Proving Temple's hypothesis for ¹A′, ³A′ and ³A″ in BH₂⁵⁺ (isosceles triangle with apex angle 90°, R = 1 bohr)

Two electrons move in the continuum around fixed nuclei: B and H(2) are each a distance R from H(1), at an angle of 90°, where R = 1. In atomic units Ĥ = h₁ + h₂ + 1/r₁₂, with h = −∇²/2 − 5/r_B − 1/r_H(1) − 1/r_H(2). Energies omit the nuclear repulsion, 1/1 + 5/1 + 5/1.414 ≈ 9.536. The point group is Cs, with B at (0.32, 0, 0), H(1) at (−0.57, −0.45, 0) and H(2) at (−1.02, 0.45, 0). In each of the sectors ¹A′ (totally symmetric), ³A′ and ³A″ (transforming like z), the levels are E₀ ≤ E₁ ≤ …, with each multiplet counted once. How much repulsion must a bound on E₁ keep for Temple's inequality to bound E₀?

Bounds are rounded outwards (lower ones and ρ down, upper ones up). Gaps and widths come from the printed numbers, and the gaps are rounded up.

For a normalized ψ of K symmetrized correlated Gaussians, λ = ⟨Ĥ⟩ is an upper bound and r = (Ĥ − λ)ψ is the residual. If λ < ρ ≤ E₁, then (Ĥ − E₀)(Ĥ − ρ) ≥ 0, which gives Temple's E₀ ≥ λ − ‖r‖²/(ρ − λ). Even with half its kinetic energy, h is certified to stay above −29. So with T the electrons' kinetic energy and any s > 0, Ĥ + c ≥ (T + s)/2 for c = 58 + s/2. Dividing the product by Ĥ + c discounts the residual's short wavelengths, and gives the weighted bound E₀ ≥ λ − μ(ρ + c)/(ρ − λ) for a certified μ ≥ 2⟨r|(T + s)⁻¹|r⟩. Both norms are rounded up far enough to cover the rounding of λ.

The states of h below −1.94 are counted by the eigenvalues above 1 of its Birman–Schwinger kernel. Expanding that in 1518 Sturmians, with a bound on the rest, shows that eigenvalue number 15 is at most 0.932, so there are only 14: 10×a′ + 4×a″. Gaussian orbitals |i⟩ approximate those, and 11×a′ + 4×a″ more, marked °, allow for correlation. Bounds on their residuals prove h ≥ Σ eᵢ|i⟩⟨i| − 1.94(1 − P), where P projects on all 29. These are the main ones used below, with their radius about the centre of charge, their mean inverse distance from each kind of centre (which shows where they sit) and their e:

orbital | √⟨r²⟩ | ⟨1/r_B⟩ | ⟨1/r_H(1)⟩ | ⟨1/r_H(2)⟩ | e
1a′ | 0.465 | 4.99 | 1.01 | 0.71 | −14.216
2a′ | 0.921 | 1.28 | 1.69 | 1.17 | −5.673
3a′ | 1.03 | 1.28 | 0.96 | 0.82 | −4.738
1a″ | 1.03 | 1.31 | 0.88 | 0.68 | −4.614
4a′ | 1.3 | 1.32 | 0.65 | 0.52 | −4.253
5a′ | 1.5 | 0.87 | 0.84 | 1.27 | −3.123
2a″ | 1.7 | 0.73 | 0.73 | 0.71 | −2.665
3a″ | 1.8 | 0.67 | 0.63 | 0.55 | −2.453
9a′ | 2.3 | 0.63 | 0.53 | 0.47 | −2.290
4a″ | 2.3 | 0.64 | 0.50 | 0.43 | −2.250
11a′° | 1.8 | 0.91 | 0.88 | 1.04 | −1.444
12a′° | 1.7 | 0.95 | 0.98 | 0.92 | −1.216
5a″° | 1.9 | 1.07 | 0.62 | 0.52 | −0.989
14a′° | 1.8 | 0.89 | 1.26 | 1.11 | −0.785
6a″° | 1.4 | 1.29 | 1.04 | 0.73 | −0.578
19a′° | 0.71 | 3.78 | 1.40 | 0.80 | 5.015

Without repulsion a configuration has its bare energy, the sum of its e. A state with an electron outside P is only known to lie above −14.216 − 1.94 = −16.156, a ceiling on every bound from these orbitals. Bazley's projection restores part of the repulsion: by Cauchy–Schwarz, 1/r₁₂ is at least the operator that is (Q r₁₂ Q)⁻¹ on a set Q of configurations and 0 elsewhere, so that replacement lowers every level. A bound is set either by an eigenvalue of the matrix inside Q or by something left outside. Q starts from the lowest two configurations. Each later step adds the lowest one outside if that holds the bound down, and otherwise the one that gains most at that step. The first few give a certificate: with their bare energies D on a diagonal and a rounded matrix M ≥ Q r₁₂ Q, completing squares in D + M⁻¹ − x leaves as many negative ones as there are eigenvalues below x. That is done with the exact M⁻¹ and shown rounded, without terms under 0.0005, and rounding M and x can leave it a little below the table's row for the same configurations. The conclusions use each table's last row, and not these short certificates. Each table also shows how far below λ the two bounds on E₀ fall with that ρ, rounded up.

¹A′ has 21·22/2 (a′⊗a′) + 8·9/2 (a″⊗a″) = 267 configurations. With K = 128 (8.9 s), λ = −25.4664481, ‖r‖² = 3.09, s = 20, c = 68 and μ = 5.41×10⁻⁶.

added to Q | its bare energy | ρ set by | ρ | ρ − λ | Temple gap | weighted gap
nothing |  | 1a′ 2a′ | −19.889 | 5.5774481 | 0.555 | 0.0000467
(1a′)² | −14.216 − 14.216 = −28.432 | 1a′ 2a′ | −19.889 | 5.5774481 | 0.555 | 0.0000467
1a′ 2a′ | −14.216 − 5.673 = −19.889 | 1a′ 3a′ | −18.954 | 6.5124481 | 0.475 | 0.0000408
1a′ 3a′ | −14.216 − 4.738 = −18.954 | Q's matrix | −18.914 | 6.5524481 | 0.472 | 0.0000406
1a′ 5a′ | −14.216 − 3.123 = −17.339 | Q's matrix | −18.884 | 6.5824481 | 0.470 | 0.0000404
1a′ 11a′° | −14.216 − 1.444 = −15.660 | Q's matrix | −18.864 | 6.6024481 | 0.469 | 0.0000403
1a′ 19a′° | −14.216 + 5.015 = −9.201 | Q's matrix | −18.840 | 6.6264481 | 0.467 | 0.0000402
all 267 |  | Q's matrix | −18.740 | 6.7264481 | 0.460 | 0.0000397

Dropping the repulsion already gives ρ > λ. For the first three, with x = −18.916:

rows of M | rows of M⁻¹, to four decimals | diagonal of D + M⁻¹ − x
0.439  −0.085  0.004 | 2.3143  0.1876  −0.0031 | −7.2017
−0.085  1.048  −0.033 | 0.1876  0.9704  0.0317 | −0.0026
0.004  −0.033  0.986 | −0.0031  0.0317  1.0153 | 0.9773

The quadratic form is about −7.202(v₁ − 0.026v₂)² + 0.977(v₃ + 0.032v₂)² + 0.0013v₂². Outside Q nothing is below 1a′ 4a′ at −18.469, so E₁ ≥ −18.916, against the table's −18.914.

³A′ has 21·20/2 (a′⊗a′) + 8·7/2 (a″⊗a″) = 238 configurations. With K = 256 (37 s), λ = −18.857563, ‖r‖² = 2.83, s = 20, c = 68 and μ = 1.53×10⁻⁵.

added to Q | its bare energy | ρ set by | ρ | ρ − λ | Temple gap | weighted gap
nothing |  | 1a′ 3a′ | −18.954 | −0.096437 | no bound | no bound
1a′ 2a′ | −14.216 − 5.673 = −19.889 | 1a′ 3a′ | −18.954 | −0.096437 | no bound | no bound
1a′ 3a′ | −14.216 − 4.738 = −18.954 | 1a′ 4a′ | −18.469 | 0.388563 | 7.29 | 0.001951
1a′ 4a′ | −14.216 − 4.253 = −18.469 | Q's matrix | −17.993 | 0.864563 | 3.28 | 0.000885
1a′ 9a′ | −14.216 − 2.290 = −16.506 | Q's matrix | −17.969 | 0.888563 | 3.19 | 0.000862
1a′ 14a′° | −14.216 − 0.785 = −15.001 | Q's matrix | −17.957 | 0.900563 | 3.15 | 0.000851
1a′ 12a′° | −14.216 − 1.216 = −15.432 | Q's matrix | −17.947 | 0.910563 | 3.11 | 0.000842
all 238 |  | Q's matrix | −17.872 | 0.985563 | 2.88 | 0.000779

In this order it takes two configurations to lift ρ above λ. For the first three, with x = −17.994:

rows of M | rows of M⁻¹, to four decimals | diagonal of D + M⁻¹ − x
1.093  −0.030  −0.071 | 0.9194  0.0258  0.0574 | −0.9756
−0.030  1.042  0.012 | 0.0258  0.9605  −0.0086 | 0.0005
−0.071  0.012  1.131 | 0.0574  −0.0086  0.8879 | 0.4129

The quadratic form is about −0.976(v₁ − 0.026v₂ − 0.059v₃)² + 0.416(v₃ − 0.017v₂)² + 0.0011v₂². Outside Q nothing is below 1a′ 5a′ at −17.339, so E₁ ≥ −17.994, against the table's −17.993.

³A″ has 21·8 (a′⊗a″) = 168 configurations. With K = 256 (53 s), λ = −17.712714, ‖r‖² = 3.37, s = 20, c = 68 and μ = 2.40×10⁻⁵.

added to Q | its bare energy | ρ set by | ρ | ρ − λ | Temple gap | weighted gap
nothing |  | 1a′ 2a″ | −16.881 | 0.831714 | 4.06 | 0.001476
1a′ 1a″ | −14.216 − 4.614 = −18.830 | 1a′ 2a″ | −16.881 | 0.831714 | 4.06 | 0.001476
1a′ 2a″ | −14.216 − 2.665 = −16.881 | 1a′ 3a″ | −16.669 | 1.043714 | 3.23 | 0.001181
1a′ 3a″ | −14.216 − 2.453 = −16.669 | 1a′ 4a″ | −16.466 | 1.246714 | 2.71 | 0.000993
1a′ 4a″ | −14.216 − 2.250 = −16.466 | Q's matrix | −16.282 | 1.430714 | 2.36 | 0.000868
1a′ 5a″° | −14.216 − 0.989 = −15.205 | Q's matrix | −16.260 | 1.452714 | 2.32 | 0.000855
1a′ 6a″° | −14.216 − 0.578 = −14.794 | Q's matrix | −16.238 | 1.474714 | 2.29 | 0.000843
all 168 |  | Q's matrix | −16.224 | 1.488714 | 2.27 | 0.000835

Dropping the repulsion already gives ρ > λ. For the first three, with x = −16.283:

rows of M | rows of M⁻¹, to four decimals | diagonal of D + M⁻¹ − x
1.020  −0.165  0.005 | 0.9959  0.0960  −0.0020 | −1.5511
−0.165  1.712  −0.016 | 0.0960  0.5934  0.0052 | −0.0046
0.005  −0.016  1.745 | −0.0020  0.0052  0.5731 | 0.1871

The quadratic form is about −1.551(v₁ − 0.062v₂ + 0.001v₃)² + 0.187(v₃ + 0.027v₂)² + 0.0012v₂². Outside Q nothing is below 1a′ 4a″ at −16.466, so E₁ ≥ −16.466.

Below, E₀ is enclosed by λ and the smallest gap. Separate Ritz calculations bound E₁ from above. The width of E₀'s enclosure is given relative to the ionization energy (the ion's ground energy, from a separate trial function, less this level's upper bound: −14.215 + 25.466 = 11.251 for ¹A′, −14.215 + 18.857 = 4.642 for ³A′, −14.215 + 17.712 = 3.497 for ³A″).

sector | leading configurations of E₀ → E₁ (uncertified) | E₀ | width | E₁ | E₁ − E₀
¹A′ | (1a′)² (98%) → 1a′ 2a′ (96%) | [−25.4664878, −25.4664481] | 0.00035% | [−18.74, −18.705] | [6.726, 6.762]
³A′ | 1a′ 2a′ (98%) → 1a′ 3a′ (97%) | [−18.858342, −18.857563] | 0.017% | [−17.872, −17.860] | [0.985, 0.999]
³A″ | 1a′ 1a″ (97%) → 1a′ 2a″ (98%) | [−17.713549, −17.712714] | 0.024% | [−16.224, −16.181] | [1.488, 1.533]

The second Ritz value of ψ's Gaussians, −18.619 in ¹A′, −17.756 in ³A′ and −16.178 in ³A″, is above E₁ and would be a false ρ. The lowest triplet is ³A′, as the same methods give ³A″ ≥ −17.713549.